Inner projections for two electrons on a 3-sphere

Two electrons on the surface of a 3-sphere in ℝ⁴ have H = −½(∇₁² + ∇₂²) + V, with V = 5/r along the chord r, for unit radius. For a radius of 5 bohr the energy is E/25 hartree. E is the lowest level of symmetry ³Pᵉ, whose states are functions of r times x₁y₂ − x₂y₁.

Bounds are rounded outwards (lower ones down, upper ones up). Gaps come from the printed numbers.

Write the state as f(r) times the free state with orbital momenta 1 and 1. On f, H = 3 + K + V, and means ⟨…⟩ have the weight r⁴(4 − r²)^(3/2) on [0, 2]. Here Krᵏ = ¼k(k + 8) rᵏ − k(k + 3) rᵏ⁻², so Kr = −4/r + (9/4)r and Kr² = −10 + 5r². Its levels are 0, 5, 12, … ⟨Krᵏ⟩ = 0 and ⟨r⟩ = μ = (4096/945)/π ≈ 1.379680 give ⟨r⁻¹⟩ = (9/16)μ, ⟨r²⟩ = 2, ⟨r³⟩ = (24/11)μ, ⟨r⁴⟩ = 14/3 and ⟨r⁵⟩ = (768/143)μ.

Schwarz's inequality gives V ≥ |g⟩⟨g|/⟨g²/V⟩ for any g. Choosing g = (K − ε)f makes this weaker repulsion solvable: it lifts as many of K's levels above ε as the quadratic form G = ⟨fg⟩ + ⟨g²/V⟩ has negative directions. Try f = 1 + (5/4)r, with Kf = −5/r + (45/16)r and 1/V = r/5:
⟨f²⟩ = ⟨1 + (5/2)r + (25/16)r²⟩ = 1 + (5/2)μ + 25/8 = 33/8 + (5/2)μ
⟨f Kf⟩ = ⟨−5/r − 25/4 + (45/16)r + (225/64)r²⟩ = −(45/16)μ − 25/4 + (45/16)μ + 225/32 = 25/32
⟨rf²⟩ = ⟨r + (5/2)r² + (25/16)r³⟩ = μ + 5 + (75/22)μ = 5 + (97/22)μ
⟨rf Kf⟩ = ⟨−5 − (25/4)r + (45/16)r² + (225/64)r³⟩ = −5 − (25/4)μ + 45/8 + (675/88)μ = 5/8 + (125/88)μ
⟨r(Kf)²⟩ = ⟨25/r − (225/8)r + (2025/256)r³⟩ = (225/16)μ − (225/8)μ + (6075/352)μ = (1125/352)μ.
So G ≈ 1.6631 − 8.6081ε + 2.2166ε², negative from 0.204 to 3.680. Hence E − 3 ≥ 3.679. This f has the exact cusp, so (K + V)f = 25/4 + (45/16)r, with mean 3.68888 and variance 0.0420. Temple's bound with the free level 5 is 3.656.

At ε = 3.681, one level must be lifted:
f = 1 + 1.3r + 0.2r²
g = −5.2/r − 5.681 − 1.8603r + 0.2638r²
⟨fg⟩ ≈ ⟨−5.2/r − 12.441 − 10.2856r − 3.29079r² − 0.02912r³ + 0.05276r⁴⟩ ≈ −37.0904
⟨g²/V⟩ ≈ ⟨5.408/r + 11.8165 + 10.3242r + 3.67864r² + 0.0926841r³ − 0.196299r⁴ + 0.0139181r⁵⟩ ≈ 37.0809.
G ≈ −0.0095 < 0, so E − 3 ≥ 3.681. Bazley's projection on 1, 2, 4, 8 and 16 of K's eigenfunctions gives 3.624, 3.6733, 3.6807, 3.68179 and 3.681902.

Building f from the first n of 1, r, r², …, with Rayleigh–Ritz in the same, encloses E − 3. Gaps are relative to V's shift of this level, about 3.68.
n | lower | upper | gap | time
2 | 3.6807 | 3.6827 | 0.054% | 9 ms
3 | 3.6819093 | 3.6819132 | 0.00011% | 10 ms
4 | 3.681912241 | 3.681912280 | 1.1×10⁻⁶% | 10 ms
So 6.681912241 ≤ E ≤ 6.681912280.